Completing the square for a linear rotor in an axial field

(a) A linear rotor has H = L² + V with V = 6 cos²θ − 4 cos⁴θ, in units of its rotational constant. E₀ is its lowest energy with L_z = 1. Bound E₀ from below by factorizing H, and from above by a trial state.
(b) As in (a), with V = 10 cos²θ − 4 cos⁴θ.
(c) As in (a), with V = 16 cos²θ − 4 cos⁴θ.

Bounds are rounded outwards (lower ones down, upper ones up). Gaps, and the percentages by which bounds miss, come from the rounded numbers as printed.

(a) Writing ψ = f(θ) sin θ e^(iϕ) turns H into −∇² + V on f, where ∇²f = f″ + 3f′ cot θ, with weight sin³θ, and V gains the constant 2. With c = cos θ ∈ [−1, 1] and the constant 2 included, V = −4c⁴ + 6c² + 2.

For real W(θ), integrating ‖f′ + Wf‖² by parts gives H = A†A + U, with A = d/dθ + W and U = V + div W − W², where div W = W′ + 3W cot θ. As A†A ≥ 0, E₀ ≥ inf U, and a number lies under U if the difference can be written with no negative term.

With W = ac sin θ, U = (a² − 4)c⁴ + (−a² + 5a + 6)c² + 2 − a, and inf U is largest near a = −0.400. For W = −(2c/5) sin θ,
  div W = 2/5 − 2c² and W² = 4c²/25 − 4c⁴/25
  U = −96c⁴/25 + 96c²/25 + 12/5
  U − 12/5 = 96c²/25 − 96c⁴/25 = (96/25)c²(1 − c²) ≥ 0
so E₀ ≥ 12/5 = 2.4.

Upper bound. The mean energy of any trial state is at least E₀. Take f = 1 − c²/4, so that f′ = (c/2) sin θ. Averaging over the normalized measure, ⟨cⁿ⁺²⟩/⟨cⁿ⟩ = (n + 1)/(n + 5) and odd moments vanish, so ⟨c²⟩ = 1/5, ⟨c⁴⟩ = 3/35, ⟨c⁶⟩ = 1/21 and ⟨c⁸⟩ = 1/33. Then
  norm = ⟨c⁴/16 − c²/2 + 1⟩ = 3/560 − 1/10 + 1 = 507/560
  kinetic = ⟨−c⁴/4 + c²/4⟩ = −3/140 + 1/20 = 1/35
  potential = ⟨−c⁸/4 + 19c⁶/8 − 55c⁴/8 + 5c² + 2⟩ = −1/132 + 19/168 − 33/56 + 1 + 2 = 775/308
and E₀ ≤ (1/35 + 775/308)/(507/560) = 15676/5577 < 2.811.

So 2.400 ≤ E₀ ≤ 2.811, a gap of 15% of the height above the bottom of the well. Numerically (uncertified) E₀ ≈ 2.8077. On the same scale the lower bound misses it by 15%, and the upper by 0.12%. In the numerical state, ⟨A†A⟩ makes up 2% of E₀ − 12/5 and ⟨U − 12/5⟩ the other 98%.

(b) With c = cos θ ∈ [−1, 1] and the constant 2 included, V = −4c⁴ + 10c² + 2.

With W = ac sin θ, U = (a² − 4)c⁴ + (−a² + 5a + 10)c² + 2 − a, and inf U is largest near a = −1.20. For W = −(6c/5) sin θ,
  div W = 6/5 − 6c² and W² = 36c²/25 − 36c⁴/25
  U = −64c⁴/25 + 64c²/25 + 16/5
  U − 16/5 = 64c²/25 − 64c⁴/25 = (64/25)c²(1 − c²) ≥ 0
so E₀ ≥ 16/5 = 3.2.

Upper bound. Take f = 1 − c²/2, so that f′ = c sin θ. Averaging over the normalized measure, ⟨cⁿ⁺²⟩/⟨cⁿ⟩ = (n + 1)/(n + 5) and odd moments vanish, so ⟨c²⟩ = 1/5, ⟨c⁴⟩ = 3/35, ⟨c⁶⟩ = 1/21 and ⟨c⁸⟩ = 1/33. Then
  norm = ⟨c⁴/4 − c² + 1⟩ = 3/140 − 1/5 + 1 = 23/28
  kinetic = ⟨−c⁴ + c²⟩ = −3/35 + 1/5 = 4/35
  potential = ⟨−c⁸ + 13c⁶/2 − 27c⁴/2 + 8c² + 2⟩ = −1/33 + 13/42 − 81/70 + 8/5 + 2 = 1048/385
and E₀ ≤ (4/35 + 1048/385)/(23/28) = 4368/1265 < 3.453.

So 3.200 ≤ E₀ ≤ 3.453, a gap of 7.3% of the height above the bottom of the well. Numerically (uncertified) E₀ ≈ 3.4457. On the same scale the lower bound misses it by 7.1%, and the upper by 0.21%. In the numerical state, ⟨A†A⟩ makes up 1% of E₀ − 16/5 and ⟨U − 16/5⟩ the other 99%.

(c) With c = cos θ ∈ [−1, 1] and the constant 2 included, V = −4c⁴ + 16c² + 2.

With W = ac sin θ, U = (a² − 4)c⁴ + (−a² + 5a + 16)c² + 2 − a, and inf U is largest near a = −2.24. For W = −(9c/4) sin θ,
  div W = 9/4 − 45c²/4 and W² = 81c²/16 − 81c⁴/16
  U = 17c⁴/16 − 5c²/16 + 17/4
  U − 541/128 = 17c⁴/16 − 5c²/16 + 3/128 = (25/24)(c² − 3/20)² + c⁴/48 ≥ 0
so E₀ ≥ 541/128 > 4.22656.

Upper bound. Take f = 1 − 3c²/4, so that f′ = (3c/2) sin θ. Averaging over the normalized measure, ⟨cⁿ⁺²⟩/⟨cⁿ⟩ = (n + 1)/(n + 5) and odd moments vanish, so ⟨c²⟩ = 1/5, ⟨c⁴⟩ = 3/35, ⟨c⁶⟩ = 1/21 and ⟨c⁸⟩ = 1/33. Then
  norm = ⟨9c⁴/16 − 3c²/2 + 1⟩ = 27/560 − 3/10 + 1 = 419/560
  kinetic = ⟨−9c⁴/4 + 9c²/4⟩ = −27/140 + 9/20 = 9/35
  potential = ⟨−9c⁸/4 + 15c⁶ − 215c⁴/8 + 13c² + 2⟩ = −3/44 + 5/7 − 129/56 + 13/5 + 2 = 9063/3080
and E₀ ≤ (9/35 + 9063/3080)/(419/560) = 19710/4609 < 4.27642.

A more flexible state does better. Take f = 1 − 13c²/12 + 5c⁴/12, so that f′ = (13c/6 − 5c³/3) sin θ. With ⟨c¹⁰⟩ = 3/143 and ⟨c¹²⟩ = 1/65 as well,
  norm = ⟨25c⁸/144 − 65c⁶/72 + 289c⁴/144 − 13c²/6 + 1⟩ = 25/4752 − 65/1512 + 289/1680 − 13/30 + 1 = 14573/20790
  kinetic = ⟨−25c⁸/9 + 10c⁶ − 143c⁴/12 + 169c²/36⟩ = −25/297 + 10/21 − 143/140 + 169/180 = 3217/10395
  potential = ⟨−25c¹²/36 + 115c¹⁰/18 − 177c⁸/8 + 1403c⁶/36 − 2495c⁴/72 + 35c²/3 + 2⟩ = −5/468 + 115/858 − 59/88 + 1403/756 − 499/168 + 7/3 + 2 = 72211/27027
and E₀ ≤ (3217/10395 + 72211/27027)/(14573/20790) = 42408/9971 < 4.25314.

So 4.22656 ≤ E₀ ≤ 4.25314, a gap of 0.62% of the height above the bottom of the well. Numerically (uncertified) E₀ ≈ 4.252862. On the same scale the lower bound misses it by 0.62%, and the upper bounds 4.27642 and 4.25314 by 0.55% and 0.0065%. In the numerical state, ⟨A†A⟩ makes up 1% of E₀ − 541/128 and ⟨U − 541/128⟩ the other 99%.